Free energy of a spin-1/2 Heisenberg cluster of seven sites

Quantum spins a, b, c, d, e, f, g of size 1/2 have H = ΣJ S·S′ = a·b + a·d + a·f + b·c + c·d + c·e + c·f + d·e + e·f + f·g. With ħ and Boltzmann's constant 1, bound F = −T ln Z at T = 1/2.

Bounds are rounded outwards (lower ones down, upper ones up), and the gaps between them come from the printed numbers.

There are 2⁷ = 128 states. With X = S(S + 1) = 3/4, the means mₙ of Hⁿ over them are m₁ = 0, m₂ = ΣJ²XX′/3 = (10×(3/4)²)/3 = 15/8 and, with two triangles, cde and cef, m₃ = (2/3)ΣΠ(JX) − ΣJ³XX′/6 = (2/3)(2×27/64) − (45/8)/6 = −3/8. Exact integer traces give the next ones as 291/32, −375/64, 15633/256, −38619/512.

Adding angular momenta, b·(a + c) ≥ −1, d·(a + c + e) ≥ −5/4, f·(a + g) ≥ −1 and (c·e + c·f + e·f) ≥ −3/4, so H ≥ −4. Parallel spins give the ceiling 5/2.

Z/128 is the mean over the spectrum of φ(x) = exp(−2x), whose derivatives alternate in sign. A Gauss, Radau or Lobatto rule replaces the spectrum by a few weighted nodes with the same first K moments. It fixes none, one or both of those two ends as nodes, and the others are the roots of an orthogonal polynomial. By Hermite's remainder it overestimates Z if it has a node at −4, and otherwise underestimates it.
K = 2: Radau gives (15/143) φ(−4) + (128/143) φ(15/32) ≈ 312.7 + 0.4, so F ≥ −5.300.
   Radau gives (10/13) φ(−3/4) + (3/13) φ(5/2) ≈ 3.447 + 0.002, so F ≤ −3.045.
K = 3: Lobatto gives (45/962) φ(−4) + 0.7843 φ(−3/10) + (123/728) φ(5/2) ≈ 139.4 + 1.4 + 0.001, so F ≥ −4.900.
   Gauss, from the roots of 40x² + 8x − 75, gives 0.4636 φ((−2 − √754)/20) + 0.5364 φ((−2 + √754)/20) ≈ 8.821 + 0.042, so F ≤ −3.516.
K = 4: Radau, from the roots of 2132x² − 1452x − 3117, gives 0.023925 φ(−4) + 0.58224 φ(−0.9156) + 0.39383 φ(1.597) ≈ 71.32 + 3.63 + 0.02, so F ≥ −4.585.
   Radau, from the roots of 390x² + 665x − 291, gives 0.25061 φ(−2.0662) + 0.6338 φ(0.3611) + 0.1156 φ(5/2) ≈ 15.62 + 0.31 + 0.0008, so F ≤ −3.810.
K = 5: Lobatto, from the roots of 26312x² + 23478x − 26049, gives 0.012297 φ(−4) + 0.3538 φ(−1.537) + 0.5345 φ(0.6443) + 0.09936 φ(5/2) ≈ 36.66 + 7.65 + 0.15 + 0.0007, so F ≥ −4.324.
   Gauss, from the roots of 4696x³ + 2848x² − 22206x − 3579, gives 0.1563 φ(−2.426) + 0.6036 φ(−0.1588) + 0.2401 φ(1.978) ≈ 20.01 + 0.83 + 0.005, so F ≤ −3.944.
K = 6: Radau, from the roots of x³ − 0.3848x² − 4.054x + 0.6871, gives 0.0076873 φ(−4) + 0.24120 φ(−1.917) + 0.56445 φ(0.1680) + 0.18666 φ(2.134) ≈ 22.92 + 11.15 + 0.40 + 0.003, so F ≥ −4.197.
   Radau, from the roots of x³ + 2.5252x² − 1.4570x − 2.1938, gives 0.089170 φ(−2.7652) + 0.4488 φ(−0.7788) + 0.3773 φ(1.019) + 0.08470 φ(5/2) ≈ 22.49 + 2.13 + 0.05 + 0.0006, so F ≤ −4.028.

Twenty traces took <0.01 s. Gaps are relative to −T ln 128 − F, which is 1.65 at the last row's midpoint, and some odd K are skipped.
K | F ≥ | F ≤ | gap
6 | −4.197 | −4.028 | 10%
7 | −4.115 | −4.056 | 3.6%
8 | −4.090 | −4.069 | 1.3%
9 | −4.0797 | −4.0739 | 0.35%
10 | −4.0770 | −4.0753 | 0.10%
12 | −4.075747 | −4.075674 | 0.0044%
14 | −4.0756867 | −4.0756848 | 0.00012%
15 | −4.07568525 | −4.07568502 | 1.4×10⁻⁵%
For the lower bound at K = 6, the bond-by-bond floor −15/2 gives −5.400, and the floor −3.39 from a certified diagonalization gives −4.114.

The susceptibility has χT = tr M²e^(−H/T)/Z, with M = ΣSᶻ. The same rules bound that trace, on the spectrum weighted by M², and it is divided by the opposite bound on Z. The mean of M² over all states is ΣX/3 = 7/4, that of M²H is (2/9)ΣJXX′ = 5/4, and higher powers of H give 129/32, 187/32, 2495/128, 8115/256. With K = 12:
T | F ≥ | F ≤ | χT ≥ | χT ≤
2 | −10.181 | −10.180 | 1.223 | 1.224
1 | −5.786 | −5.785 | 0.874 | 0.875
1/2 | −4.076 | −4.075 | 0.513 | 0.514
1/4 | −3.603 | −3.592 | 0.28 | 0.33
1/8 | −3.63 | −3.46 | 0.06 | 1.71